Casimir inequalities for a spin-(1, ½, ½) Heisenberg strip with three sites, two triangles and two squares per cell

Each cell n ∈ ℤ has spins aₙ, bₙ and cₙ of lengths 1, ½ and ½ (ħ = 1), and

H = Σₙ [4 (aₙ·bₙ + bₙ·aₙ₊₁) + 3 (aₙ·cₙ + aₙ·aₙ₊₁ + bₙ·cₙ + cₙ·bₙ₊₁)].

Bound the ground-state energy per cell, e, in exact rationals by adding angular momenta.

Bounds and percentage ranges are rounded outwards (lower ends down, upper ends up), but a fraction's decimal after ≈ is rounded to the nearest. The gap and percentages come from the printed bounds.

Averaged over n, let x = ⟨aₙ·bₙ⟩, y = ⟨aₙ·cₙ⟩, z = ⟨aₙ·aₙ₊₁⟩, u = ⟨bₙ·cₙ⟩, v = ⟨bₙ·aₙ₊₁⟩ and w = ⟨cₙ·bₙ₊₁⟩, so that e = 4x + 3y + 3z + 3u + 4v + 3w. A block here is two groups of spins, with one coupling inside each and one between them. The pairs in a group of total length A add up to [A(A + 1) − Σs(s + 1)]/2, and groups of lengths A ≥ B have a scalar product in [−B(A + 1), AB]. A block's lowest level is a linear inequality on the means, and a linear program combines these.

Single bonds give x ≥ −1, y ≥ −1, z ≥ −2, u ≥ −3/4, v ≥ −1 and w ≥ −3/4, so e ≥ −4 − 3 − 6 − 9/4 − 4 − 9/4 = −43/2 = −21.5.

Blocks of three spins:
- With b₁ + c₁ of length 0 or 1, a₁·(b₁ + c₁) + 2 b₁·c₁ is at least 0 − 3/2 = −3/2 or −2 + 1/2 = −3/2, so x + y + 2u ≥ −3/2 (the last optimum had −7/2).
- With a₁ + b₁ of length ½ or 3/2, 3 c₁·(a₁ + b₁) + a₁·b₁ is at least −9/4 − 1 = −13/4 or −15/4 + 1/2 = −13/4, so x + 3y + 3u ≥ −13/4 (was −25/4).
- (a₁ + b₁ + a₂)² ≥ 3/4 (spin ½ or more) puts its three pairs' sum at or above (3/4 − 2×2 − 3/4)/2, so x + z + v ≥ −2 (was −4).
- c₁·(a₁ + b₂) ≥ −½×(3/2 + 1), so y + w ≥ −5/4 (was −7/4).
- c₁·(b₁ + b₂) ≥ −½×(1 + 1), so u + w ≥ −1 (was −3/2).
- b₂·(c₁ + a₃) ≥ −½×(3/2 + 1), so v + w ≥ −5/4 (was −7/4).
Then e = (2/3)(x + y + 2u) + (1/3)(x + 3y + 3u) + 3(x + z + v) + (4/3)(y + w) + (2/3)(u + w) + (v + w) ≥ −1 − 13/12 − 6 − 5/3 − 2/3 − 5/4 = −35/3 ≈ −11.6667. An optimal point is x = 0, y = −2/3, z = −4/3, u = −5/12, v = −2/3, w = −7/12.

Blocks of four spins:
- With a₁ + b₁ of length ½ or 3/2, 3 (a₁ + b₁)·(c₁ + a₂) + 5 a₁·b₁ is at least −15/4 − 5 = −35/4 or −45/4 + 5/2 = −35/4, so 5x + 3y + 3z + 3u + 3v ≥ −35/4 (was −37/4).
- c₁·(a₁ + b₁ + b₂) ≥ −½×(2 + 1), so y + u + w ≥ −3/2 (was −5/3).
Then e = (1/2)(5x + 3y + 3z + 3u + 3v) + (3/2)(x + z + v) + (y + u + w) + (1/2)(y + w) + (1/2)(u + w) + (v + w) ≥ −35/8 − 3 − 3/2 − 5/8 − 1/2 − 5/4 = −45/4 = −11.25. An optimal point is x = −1/4, y = −1/2, z = −5/4, u = −1/4, v = −1/2, w = −3/4. Such blocks of five or six gain nothing in x, y, z, u, v and w alone.

Bring in the uncoupled p = ⟨bₙ·bₙ₊₁⟩ and q = ⟨aₙ·bₙ₊₁⟩, which must cancel in the end:
- With a₁ + b₁ + b₂ of length 0, 1 or 2, 4 c₁·(a₁ + b₁ + b₂) + a₁·b₁ + a₁·b₂ + b₁·b₂ is at least 0 − 7/4 = −7/4, −4 − 3/4 = −19/4 or −6 + 5/4 = −19/4, so x + 4y + 4u + 4w + p + q ≥ −19/4.
- With a₁ + b₁ + a₂ of length ½, 3/2 or 5/2, −3 b₂·(a₁ + b₁ + a₂) + a₁·b₁ + a₁·a₂ + b₁·a₂ is at least −3/4 − 2 = −11/4, −9/4 − 1/2 = −11/4 or −15/4 + 2 = −7/4, so −2x + z + v − 3p − 3q ≥ −11/4.
- With a₁ + b₁ of length ½ or 3/2, −3 b₂·(a₁ + b₁) + a₁·b₁ is at least −3/4 − 1 = −7/4 or −9/4 + 1/2 = −7/4, so x − 3p − 3q ≥ −7/4.
Then e = (1/3)(5x + 3y + 3z + 3u + 3v) + (1/2)(x + 4y + 4u + 4w + p + q) + (23/12)(x + z + v) + (1/12)(−2x + z + v − 3p − 3q) + (1/12)(x − 3p − 3q) + (v + w) ≥ −35/12 − 19/8 − 23/6 − 11/48 − 7/48 − 5/4 = −43/4 = −10.75. An optimal point is x = −1/4, y = −1/2, z = −1, u = −1/4, v = −3/4, w = −1/2, p = 1/4, q = 1/4.

Bring in the uncoupled r = ⟨bₙ·aₙ₊₂⟩ and t = ⟨aₙ·aₙ₊₂⟩, which must cancel in the end:
- With a₁ + a₂ of length 0, 1 or 2, 4 b₁·(a₁ + a₂) + a₁·a₂ is at least 0 − 2 = −2, −4 − 1 = −5 or −6 + 1 = −5, so 4x + z + 4v ≥ −5.
- With a₁ + b₁ + b₂ + a₃ of length 0, 1, 2 or 3, 2 a₂·(a₁ + b₁ + b₂ + a₃) + a₁·b₁ + a₁·b₂ + a₁·a₃ + b₁·b₂ + b₁·a₃ + b₂·a₃ is at least 0 − 11/4 = −11/4, −4 − 7/4 = −23/4, −6 + 1/4 = −23/4 or −8 + 13/4 = −19/4, so 3x + 4z + 3v + p + q + r + t ≥ −23/4.
- With a₁ + b₂ + a₃ and b₁ + a₂ of lengths (½, ½), (½, 3/2), (3/2, ½), (3/2, 3/2), (5/2, ½) or (5/2, 3/2), 9 (b₁ + a₂)·(a₁ + b₂ + a₃) + 3 (a₁·b₂ + a₁·a₃ + b₂·a₃) + 19 b₁·a₂ is at least −127/4, −31/4, −127/4, −103/4, −115/4 or −127/4, so 18x + 18z + 22v + 9p + 3q + 9r + 3t ≥ −127/4.
- With a₁ + b₁ and b₂ + a₃ of lengths (½, ½), (½, 3/2), (3/2, ½) or (3/2, 3/2), −3 (a₁ + b₁)·(b₂ + a₃) + a₁·b₁ + 3 b₂·a₃ is at least −3/4 − 1 − 3 = −19/4, −9/4 − 1 + 3/2 = −7/4, −9/4 + 1/2 − 3 = −19/4 or −27/4 + 1/2 + 3/2 = −19/4, so x + 3v − 3p − 3q − 3r − 3t ≥ −19/4.
- With b₂ + a₃ of length ½ or 3/2, −3 b₁·(b₂ + a₃) + b₂·a₃ is at least −3/4 − 1 = −7/4 or −9/4 + 1/2 = −7/4, so v − 3p − 3r ≥ −7/4.
Then e = (3/4)(x + 4y + 4u + 4w + p + q) + (1/33)(4x + z + 4v) + (19/66)(3x + 4z + 3v + p + q + r + t) + (10/99)(18x + 18z + 22v + 9p + 3q + 9r + 3t) + (13/66)(x + 3v − 3p − 3q − 3r − 3t) + (1/4)(x − 3p − 3q) + (20/99)(v − 3p − 3r) ≥ −57/16 − 5/33 − 437/264 − 635/198 − 247/264 − 7/16 − 35/99 = −340/33 ≈ −10.3030. An optimal point is x = −5/11, y = −25/66, z = −29/33, u = −43/132, v = −19/33, w = −21/44, p = 1/4, q = 2/11, r = 14/99, t = 28/99.

All two-group blocks of up to six among seven consecutive spins (ordered a₁, b₁, c₁, a₂, …), with 18 unknowns, give e ≥ −9.5827 from 16 inequalities, a separate certificate that is not printed. The uncoupled p, q, r and t were picked with hindsight, by trying subsets of the means in this program's certificate.

From above, take products of blocks in which two groups at full length are coupled to their least total spin. The projection theorem gives the moments, and a bond between blocks has their product. Periods of 1, 2 and 3 cells were searched.
- Single spins, repeated every two cells: point a₁, b₁, b₂, c₂ up and c₁, a₂ down. Then x = (1/2 − 1/2)/2 = 0, y = −1/2, z = −1, u = (−1/4 + 1/4)/2 = 0, v = (−1/2 + 1/2)/2 = 0 and w = (−1/4 + 1/4)/2 = 0, so e ≤ −9/2 = −4.5.
- Pairs, repeated every two cells: couple a₁ with b₁ to total spin ½, pointing up, so that ⟨a₁·b₁⟩ = −1, ⟨aᶻ₁⟩ = 2/3 and ⟨bᶻ₁⟩ = −1/6; likewise a₂ with b₂, pointing down; point c₂ up and c₁ down. Then x = −1, y = −1/3, z = −4/9, u = 1/12, v = 1/9 and w = −1/12, so e ≤ −53/9 ≈ −5.8889.
- Up to four spins, repeated every two cells: couple c₁ with b₂ to a singlet, so that ⟨c₁·b₂⟩ = −3/4; couple a₂ + b₃ (spin 3/2) with c₂ + a₃ (spin 3/2) to a singlet, so that, for example, ⟨a₂·a₃⟩ = −5/3, ⟨c₂·b₃⟩ = −5/12 and ⟨a₂·c₂⟩ = −5/6. Then x = (−5/6 + 0)/2 = −5/12, y = (0 − 5/6)/2 = −5/12, z = (0 − 5/3)/2 = −5/6, u = 0, v = 0 and w = (−3/4 − 5/12)/2 = −7/12, so e ≤ −43/6 ≈ −7.1667.

Numerically, weighted clusters of 10 spins certify e ≥ −8.631 (0.6 s for the best cluster tried), and a matrix-product state of bond dimension 32 certifies e ≤ −8.325 (0.7 s). The gap between the rational bounds −9.5827 (from all two-group blocks) and −43/6 is 2.416, about 29% of |e| ≈ 8.325. By the numerical bounds, the rational lower bound's own error is 39 to 53% of that gap.

The matrix-product state has x = −0.5073, y = −0.5638, z = −0.9652, u = 0.0361, v = −0.0666, w = −0.5172, p = 0.0052, q = 0.3210, r = 0.1016 and t = 0.2389 (uncertified). Its excess over −340/33 is the sum of each inequality's slack times its multiplier:

inequality | slack | multiplier | product
x + 4y + 4u + 4w + p + q ≥ −19/4 | 0.3893 | 3/4 | 0.2920
4x + z + 4v ≥ −5 | 1.7392 | 1/33 | 0.0527
3x + 4z + 3v + p + q + r + t ≥ −23/4 | 0.8342 | 19/66 | 0.2401
18x + 18z + 22v + 9p + 3q + 9r + 3t ≥ −127/4 | 6.4207 | 10/99 | 0.6486
x + 3v − 3p − 3q − 3r − 3t ≥ −19/4 | 2.0428 | 13/66 | 0.4024
x − 3p − 3q ≥ −7/4 | 0.2641 | 1/4 | 0.0660
v − 3p − 3r ≥ −7/4 | 1.3630 | 20/99 | 0.2754

These products, from the rounded means, add up to 1.9772.

With coupling J on the y, z, u and w bonds, e = 4x + Jy + Jz + Ju + 4v + Jw. Keep to coupled pairs. Other blocks then matter too:
- a₁·a₂ ≤ 1×1, so z ≤ 1.
- b₂·(c₁ + a₂ + a₃) ≥ −½×(5/2 + 1), so x + v + w ≥ −7/4.
- a₂·(a₁ + a₃) ≥ −1×(2 + 1), so z ≥ −3/2.

J | optimal x, y, z, u, v, w | e ≥
0 to 4/5 | −1/2, −1, 1, 1/12, −1, −1/4 | −6 − (1/6)J
4/5 to 8/9 | −1/2, −5/6, 1/3, −1/12, −5/6, −5/12 | −16/3 − J
8/9 to 2 | −1/2, −17/30, −11/15, −13/60, −17/30, −41/60 | −64/15 − (11/5)J
2 to 12/5 | −1/2, −1/2, −5/6, −1/4, −1/2, −3/4 | −4 − (7/3)J
12/5 to 4 | −1/4, −1/2, −5/4, −1/4, −1/2, −3/4 | −3 − (11/4)J
4 to 16 | 0, −1/2, −3/2, −1/4, −1/2, −3/4 | −2 − 3J